Particular solutions in a notched pentagon

The vertices are A(0, 0), B(2, 0), C(5, 1), D(0, 3) and E(1, 1), anticlockwise. Enclose the lowest eigenvalues of the continuum −∇² with hard walls.

Bounds are rounded outwards (lower ones down, upper ones up), and the relative error ε is rounded up.

In polar coordinates about a corner, with θ = 0 on the next side and continuous across the polygon, write [ν] = J_ν(1.96r) sin νθ. If ν is a multiple of 180°/angle, this vanishes on both adjacent sides. The sum u of the terms below solves −∇²u = 1.96²u exactly, and is fitted to be small on the walls. Every fit starts from an accurate finite-element estimate of the level.

corner | angle | terms | r, θ at (2, 1.2) | value there
A | 45° | 0.26[4] | 2.332, 31.0° | 0.077
B | 161.57° | 0.46[1.114] + 0.07[2.228] − 0.22[3.342] | 1.200, 71.6° | 0.279
C | 40.24° | −1.44[4.474] | 3.007, 18.0° | −0.549
D | 41.63° | 0.56[4.323] | 2.691, 21.4° | 0.212
E | 251.57° | 1.23[0.716] − 0.46[1.431] − 0.41[2.147] + 0.49[2.862] + 1.16[3.578] − 0.84[4.293] | 1.020, 146.3° | 0.981

side | u at its midpoint, corner by corner | proved bound on its size along the side
AB | −0.009 − 0.118 + 0.125 = −0.002 | 0.029
BC | 0.025 − 0.054 + 0.018 = −0.011 | 0.029
CD | 0.035 + 0.032 − 0.052 = 0.015 | 0.030
DE | −0.062 − 0.127 + 0.187 = −0.002 | 0.024
EA | −0.0147 + 0.1947 − 0.1823 = −0.0023 | 0.0070

On the disc of radius 0.9 about (2, 1.2), the angular mean of u is 1.000 J₀(1.96r), whose square integrates to 1.000²π×0.9²(J₀² + J₁²), with J₀ = 0.361 and J₁ = 0.581 at the rim. So ‖u‖ ≥ 1.09. Then ε = (wall maximum)√area/‖u‖ ≤ 0.030√7/1.09 ≤ 0.073, and Moler–Payne puts a level between 1.96²/(1 ± ε), in [3.58, 4.15]. It is λ₁, since finite elements prove λ₂ ≥ 7.62. Longer sums, with the wavenumber refitted, give:

terms | relative error ε | lower | upper | time
16 | 0.071 | 3.57 | 4.12 | 0.3 s
24 | 0.0054 | 3.828 | 3.871 | 0.4 s
32 | 0.00032 | 3.8484 | 3.8509 | 0.4 s
40 | 7.6×10⁻⁵ | 3.84937 | 3.84997 | 0.4 s
48 | 1.8×10⁻⁵ | 3.84960 | 3.84975 | 0.5 s

With one corner left out and all 32 terms placed at the others, ε is 0.44 without E (ν = 0.716), 0.032 without B (ν = 1.114), 0.0013 without C (ν = 4.474), 0.00072 without A (ν = 4) and 0.00057 without D (ν = 4.323).

Higher levels are enclosed in the same way, and numbered by finite-element bounds on their neighbours.

level | the one before ≤ | the next ≥ | ε, 48 terms | enclosure
2 | 3.85 | 9.65 | 2.1×10⁻⁵ | 7.69564 to 7.69598
3 | 7.70 | 12.4 | 3.3×10⁻⁵ | 9.74936 to 9.75002
4 | 9.75 | 14.8 | 5.3×10⁻⁵ | 12.5954 to 12.5969